A wire with seven sharp bends

A hard-walled strip of width 1 has mitred corners. Its centre line comes from infinity, turns 90° left at A, runs 3.5, turns 75° right at B, runs 2, turns 60° right at C, runs 2.5, turns 120° left at D, runs 2, turns 30° right at E, runs 1.5, turns 60° right at F, runs 2, turns 60° left at G, and goes on for ever. Bound the eigenvalues λₙ of −∇² below the continuum's edge π².

Bounds are rounded outwards (lower ones down, upper ones up). Gaps and binding energies come from the printed numbers.

A 60° sector of radius 2 fits into the outer corner at D, out to the inner corner. The first zero of J₃ is below 6.381, so λ₁ ≤ (6.381/2)² ≤ 10.18, too high to show binding.

Let the two leads start 1/4 beyond the first and last inner corners. Cut each lead off. A hard wall at the cut raises the levels. A Robin wall with the coefficient κ = √(t − ε), where t is that lead's threshold, can only lower any level that lies below the energy ε. With ε at the edge, finite elements (Lehmann–Goerisch from below, Ritz from above) bracket the count:

lead kept, in widths | Robin levels ≥ | hard levels ≤ | count | time
0 | 7.907, 8.724, 9.407, 9.489, 10.20 | 7.911, 9.452, 9.831, 10.10 | 3 to 4 | 0.5 s
1/2 | 7.907, 8.976, 9.484, 9.505, 10.16 | 7.911, 9.374, 9.616, 9.750, 10.43 | 4 | 0.5 s
3/2 | 7.908, 9.118, 9.498, 9.567, 10.09 | 7.911, 9.196, 9.516, 9.653, 10.33 | 4 | 0.7 s

Putting ε at each level gives the lower bounds below, and trial tails that decay at the rate κ give the upper ones. Binding is the edge minus the upper bound.

n | κ | lower | upper | binding/edge | gap/binding
1 | 1.399 | 7.90885 | 7.90967 | 19.9% | 0.042%
2 | 0.8449 | 9.15458 | 9.15522 | 7.24% | 0.090%
3 | 0.6034 | 9.50518 | 9.50535 | 3.69% | 0.047%
4 | 0.515 | 9.60415 | 9.60422 | 2.69% | 0.026%

So exactly four levels lie below the edge. By the same method, a lone bend has its lowest level in [9.8597, 9.8599] at 30°, [9.7195, 9.7199] at 60°, [9.5159, 9.5166] at 75°, [9.1690, 9.1702] at 90° and [7.9131, 7.9186] at 120°. So by the upper bounds λ₁ binds 1.00 times as strongly as the sharpest bend alone. The table gives the trial probabilities (uncertified).

n | AB | BC | CD | DE | EF | FG | both ends
1 | <0.1% | 0.3% | 49.9% | 49.2% | 0.6% | <0.1% | <0.1%
2 | 51.3% | 2.6% | 0.2% | <0.1% | <0.1% | <0.1% | 45.9%
3 | 33.1% | 49.8% | 8.3% | 0.9% | 0.6% | 0.7% | 6.6%
4 | 0.8% | 0.8% | 0.4% | 1.7% | 18.8% | 47.5% | 30.0%